Frustrating spins 1/2 and 5/2 on a tetrahedron with a dangling site on each vertex

Sites 1, 6, 7, 8 have spin s = 1/2; sites 2, 3, 4, 5 have spin s = 5/2. H = Σ J Sᵢ·Sⱼ over 10 bonds:
J = 2 on 1–2, 1–3, 1–4
J = 1 on 1–5, 2–6, 3–7, 4–8
J = x on 2–3, 2–4, 3–4
As x rises from 0, bound the first point x* at which the ground state's total spin changes.

Bounds are rounded outwards (lower ones down, upper ones up), and the intercepts and slopes of the states' lines are rounded up. Percentages come from the printed bounds.

Write H = A + xB. For x ≤ 0, Lieb–Mattis applies to the sublattices {1,6,7,8} and {2,3,4,5}, of spins 4×1/2 = 2 and 4×5/2 = 10, so S = 8. Let E be the lowest energy with S = 8, and F that of the other 12 sectors. Certified diagonalization (0.2 s) gives, at x = 0:
S | multiplets | energy ≥ | slope ⟨B⟩ ≤
4 | 360 | −12.626 | 17.341
5 | 316 | −13.065 | 17.339
6 | 244 | −13.556 | 17.339
7 | 168 | −14.089 | 17.340
8 | 104 | −14.656 | 17.344
9 | 56 | −11.850 | 18.294
10 | 24 | −8.948 | 18.750
11 | 7 | −5.959 | 18.751
The 5 sectors left out have energy ≥ −12.251.

Split B into solvable pieces, with S(…) summing spins:
  0.5 S(2,3,4)² ≥ 0.5×(1/2)×(3/2) = 0.375
Subtract the squares' s(s+1) terms, 1.5×8.75 = 13.125. So B ≥ 0.375 − 13.125 = −12.75. By Weyl, F ≥ −14.089 − 12.75x while E's state at x = 0 gives E ≤ −14.655 + 17.344x, so x* ≥ 0.566/30.094 ≥ 0.0188.

E and F are concave, so they lie above their chords and below their states' lines ⟨A⟩ + x⟨B⟩. The spin holds while one of E's lines is under F's chords, and has changed once one of F's lines is under E's chords. A coarse scan first finds the spin changed at x = 0.5, so start there.
x = 0.5: E ≥ −7.71 with line −11.63 + 7.842x, and F ≥ −14.101 (S = 3) with line −8.665 − 10.868x.
  −14.655 + 17.344x minus F's chord is −0.566 at 0 and 8.118 at 0.5, so x* ≥ 0.5×0.566/8.684 ≥ 0.032.
  −8.665 − 10.868x minus E's chord is 5.991 at 0 and −6.389 at 0.5, so x* ≤ 0.5×5.991/12.38 ≤ 0.25.
x = 0.1: E ≥ −12.951 with line −14.619 + 16.689x, and F ≥ −12.603 (S = 7) with line −13.475 + 8.728x.
  [0, 0.1] is safe: at worst, at 0.1, −12.950 < −12.603.
  −14.619 + 16.689x minus F's chord is −0.3471 at 0.1 and 7.8265 at 0.5, so x* ≥ 0.1 + 0.4×0.3471/8.1736 ≥ 0.116.
  −13.475 + 8.728x minus E's chord is 0.3488 at 0.1 and −1.401 at 0.5, so x* ≤ 0.1 + 0.4×0.3488/1.7498 ≤ 0.180.
x = 0.2: E ≥ −11.334 with line −14.444 + 15.557x, and F ≥ −11.953 (S = 6) with line −12.219 + 1.333x.
  −14.619 + 16.689x minus F's chord is −0.3471 at 0.1 and 0.6718 at 0.2, so x* ≥ 0.1 + 0.1×0.3471/1.0189 ≥ 0.134.
  −13.475 + 8.728x minus E's chord is 0.3488 at 0.1 and −0.3954 at 0.2, so x* ≤ 0.1 + 0.1×0.3488/0.7442 ≤ 0.147.
x = 0.14: E ≥ −12.2907 with line −14.574 + 16.3101x, and F ≥ −12.2604 (S = 7) with line −13.4338 + 8.3817x.
  [0.1, 0.14] is safe: at worst, at 0.14, −12.290 < −12.261.
  −14.574 + 16.3101x minus F's chord is −0.030186 at 0.14 and 0.64102 at 0.2, so x* ≥ 0.14 + 0.06×0.030186/0.671206 ≥ 0.1426.
  −13.4338 + 8.3817x minus E's chord is 0.030338 at 0.14 and −0.42346 at 0.2, so x* ≤ 0.14 + 0.06×0.030338/0.453798 ≤ 0.1441.
x = 0.145: E ≥ −12.2093 with line −14.5664 + 16.2565x, and F ≥ −12.2187 (S = 7) with line −13.4271 + 8.3348x.
  −14.5664 + 16.2565x minus F's chord is −0.03009 at 0.14 and 0.0094925 at 0.145, so x* ≥ 0.14 + 0.005×0.03009/0.0395825 ≥ 0.1438.
  −13.4271 + 8.3348x minus E's chord is 0.030472 at 0.14 and −0.009254 at 0.145, so x* ≤ 0.14 + 0.005×0.030472/0.039726 ≤ 0.1439.

So 0.1438 ≤ x* ≤ 0.1439. The width is 0.070% of the lower end, and Weyl's bound reached 13% of that end. Classical spins start to cant near 0.133. Further diagonalization finds a ground state with S = 7 at x = 0.145; S = 3 at x = 0.5; S = 2 at x = 1, 1.5, 2, 3, 5 and 10.